Order of two Bloch levels at L in a hexagonal lattice with space group P6/mmm

A particle in the infinite continuum has H = −∇² + V, with

V = −0.2 C₁ − 0.1 C₂
C₁ = cos x + cos y + cos(x − y)
C₂ = [cos(2x − y) + cos(x − 2y) + cos(x + y)] cos z

The coordinates are the phases bᵢ·r of the cell's reciprocal basis, so ∇² = ∂x² + ∂x∂y + ∂y² + 1.5∂z², with energies in units of ħ²b₁²/2m. Reciprocal vectors G = (h, j, l) have integer entries, and |G|² = h² + hj + j² + 1.5l².

At Bloch vector k = (1/2, 0, 1/2), sector A is odd under (x, y, z) → (−x, −x + y, z), (x, y, −z) and (x, x − y, −z). Sector B is even under (−x, −x + y, z), (x, x − y, z) and (x, y, −z). Bound their lowest levels, E_A and E_B, and Δ = E_B − E_A.

Bounds are rounded outwards (lower ones down, upper ones up), and each term in a sum's upper bound is rounded up. Percentages and bounds on Δ come from the printed numbers.

Term by term, V ≥ v = −(0.2×3 + 0.1×3) = −0.9.

Sector A has symmetrized waves of kinetic energy 0.625, 2.125, 2.625, …, of which eight are needed.

function | kinetic energy t | mean square
f₁ = sin(x/2) sin(z/2) | 0.625 | 1/4
f₂ = sin(3x/2 − y) sin(z/2) + sin(x/2 + y) sin(z/2) | 2.125 | 1/2
f₃ = sin(3x/2) sin(z/2) | 2.625 | 1/4
f₄ = sin(3x/2 − 2y) sin(z/2) − sin(x/2 − 2y) sin(z/2) | 3.625 | 1/2
f₅ = sin(5x/2 − y) sin(z/2) + sin(3x/2 + y) sin(z/2) | 5.125 | 1/2
f₆ = sin(3x/2 − y) sin(3z/2) + sin(x/2 + y) sin(3z/2) | 5.125 | 1/2
f₇ = sin(3x/2 − 2y) sin(3z/2) − sin(x/2 − 2y) sin(3z/2) | 6.625 | 1/2
f₈ = sin(5x/2 − y) sin(3z/2) + sin(3x/2 + y) sin(3z/2) | 8.125 | 1/2

C₁f₁ = −(1/2) f₁ + (1/2) f₂ + (1/2) f₃
C₂f₁ = (1/4) f₂ − (1/4) f₄ − (1/4) f₅ − (1/4) f₆ + (1/4) f₇ + (1/4) f₈
Vf₁ = 0.1 f₁ − 0.125 f₂ − 0.1 f₃ + 0.025 f₄ + 0.025 f₅ + 0.025 f₆ − 0.025 f₇ − 0.025 f₈

So f₁ has energy θ = 0.625 + 0.1 = 0.725, and squared couplings (after normalization) w₂ = 0.125²×2 = 0.03125, w₃ = 0.1² = 0.01, w₄ = 0.025²×2 = 0.00125, w₅ = 0.025²×2 = 0.00125, w₆ = 0.025²×2 = 0.00125, w₇ = 0.025²×2 = 0.00125 and w₈ = 0.025²×2 = 0.00125. W = V − v is nonnegative with mean 1 in f₁, so Cauchy–Schwarz gives W ≥ |Wf₁⟩⟨Wf₁|/⟨f₁, Wf₁⟩ (Aronszajn). This rank-one term lifts the lowest level of −∇² + v from −0.275 to at least E, for any E between that and the next level, 1.225, at which Σ w/(t + v − E) ≤ 1²/(E + 0.275) − 1. At E = 0.662 the left side is 0.03125/0.563 + 0.01/1.063 + 0.00125/2.063 + 0.0025/3.563 + 0.00125/5.063 + 0.00125/6.563 ≤ 0.0556 + 0.0095 + 0.0007 + 0.0008 + 0.0003 + 0.0002 = 0.0671 and the right is at least 0.0672, so E_A ≥ 0.662. V averages 0.025 in f₂, so f₁ + u f₂ has energy (0.725 − 0.5 u + 4.3 u²)/(1 + 2 u²), and u = 0.086 gives E_A ≤ 0.704.

Sector B starts at t = 0.625, 1.125, 2.125, …, of which nine are needed.

function | t | mean square
g₁ = cos(x/2) cos(z/2) | 0.625 | 1/4
g₂ = cos(x/2 − y) cos(z/2) | 1.125 | 1/4
g₃ = cos(3x/2 − y) cos(z/2) + cos(x/2 + y) cos(z/2) | 2.125 | 1/2
g₄ = cos(3x/2) cos(z/2) | 2.625 | 1/4
g₅ = cos(3x/2 − 2y) cos(z/2) + cos(x/2 − 2y) cos(z/2) | 3.625 | 1/2
g₆ = cos(5x/2 − y) cos(z/2) + cos(3x/2 + y) cos(z/2) | 5.125 | 1/2
g₇ = cos(3x/2 − y) cos(3z/2) + cos(x/2 + y) cos(3z/2) | 5.125 | 1/2
g₈ = cos(3x/2 − 2y) cos(3z/2) + cos(x/2 − 2y) cos(3z/2) | 6.625 | 1/2
g₉ = cos(5x/2 − y) cos(3z/2) + cos(3x/2 + y) cos(3z/2) | 8.125 | 1/2

C₁g₁ = (1/2) g₁ + g₂ + (1/2) g₃ + (1/2) g₄
C₂g₁ = (1/4) g₃ + (1/4) g₅ + (1/4) g₆ + (1/4) g₇ + (1/4) g₈ + (1/4) g₉
Vg₁ = −0.1 g₁ − 0.2 g₂ − 0.125 g₃ − 0.1 g₄ − 0.025 g₅ − 0.025 g₆ − 0.025 g₇ − 0.025 g₈ − 0.025 g₉

Here θ = 0.625 − 0.1 = 0.525, and w₂ = 0.2² = 0.04, w₃ = 0.125²×2 = 0.03125, w₄ = 0.1² = 0.01, w₅ = 0.025²×2 = 0.00125, w₆ = 0.025²×2 = 0.00125, w₇ = 0.025²×2 = 0.00125, w₈ = 0.025²×2 = 0.00125 and w₉ = 0.025²×2 = 0.00125. Now W has mean 0.8, and E = 0.16 lies between −0.275 and 0.225. The sum is 0.04/0.065 + 0.03125/1.065 + 0.01/1.565 + 0.00125/2.565 + 0.0025/4.065 + 0.00125/5.565 + 0.00125/7.065 ≤ 0.616 + 0.030 + 0.007 + 0.001 + 0.001 + 0.001 + 0.001 = 0.657, against 0.8²/0.435 − 0.8 ≥ 0.671, so E_B ≥ 0.16. V averages −0.025 in g₂, so g₁ + u g₂ has energy (0.525 − 0.4 u + 1.1 u²)/(1 + u²), and u = 0.31 gives E_B ≤ 0.47.

So far −0.544 ≤ Δ ≤ −0.192, which already puts B lower. Now let P project on a sector's n functions of least kinetic energy, listed above or not. Ritz's upper bound ignores the rest. Schur's lower bound keeps the couplings to them, but lowers V to −0.9 among them. Aronszajn's lowers W = V + 0.9 ≥ 0 to WP(PWP)⁻¹PW, and also bounds the second level, which Temple's inequality needs.

sector | n | Ritz (upper) | Schur | Aronszajn | Temple | (upper − best lower)/splitting | time
A | 1 | 0.725 | 0.658 | 0.662 | 0.643 | 23% | 5 ms
A | 3 | 0.69633 | 0.69536 | 0.69537 | 0.69346 | 0.35% | 5 ms
A | 7 | 0.69593 | 0.69552 | 0.69552 | 0.69430 | 0.15% | 5 ms
A | 17 | 0.6955850 | 0.6955807 | 0.6955807 | 0.6955551 | 0.0016% | 6 ms
B | 1 | 0.53 | 0.11 | 0.16 | −1.02 | 136% | 5 ms
B | 3 | 0.436 | 0.417 | 0.418 | 0.390 | 6.6% | 5 ms
B | 7 | 0.4251 | 0.4230 | 0.4231 | 0.4128 | 0.73% | 5 ms
B | 16 | 0.423366 | 0.423309 | 0.423310 | 0.422744 | 0.021% | 6 ms
B | 36 | 0.42331500 | 0.42331483 | 0.42331483 | 0.42331154 | 6.2×10⁻⁵% | 9 ms

Hence −0.27227017 ≤ Δ ≤ −0.27226570, and B is lower. Among all the levels at this k (uncertified), E_A is band 3 and E_B is band 1.

First-order perturbation theory gives Δ = −0.2. Second order gives 0.725 − 0.03125/1.5 − 0.01/2 − 0.00125/3 − 0.0025/4.5 − 0.00125/6 − 0.00125/7.5 ≈ 0.69782 for A, which is provably too high, by about 0.82% of |Δ|. For B it gives 0.525 − 0.04/0.5 − 0.03125/1.5 − 0.01/2 − 0.00125/3 − 0.0025/4.5 − 0.00125/6 − 0.00125/7.5 ≈ 0.41782, which is provably too low, by about 2.0% of |Δ|.

Against E_B ≈ 0.423315, at n = 7 the Ritz value, 0.425040, is 0.001725 too high and the Schur bound, 0.423054, is 0.000261 too low. The omitted part of the state has mean kinetic energy 5.7 and mean potential −0.27 (uncertified), where the bound assumes −0.9. Giving every omitted function the least of their kinetic energies, 5.125, makes the Schur bound 0.422712, which multiplies its error by 2.3.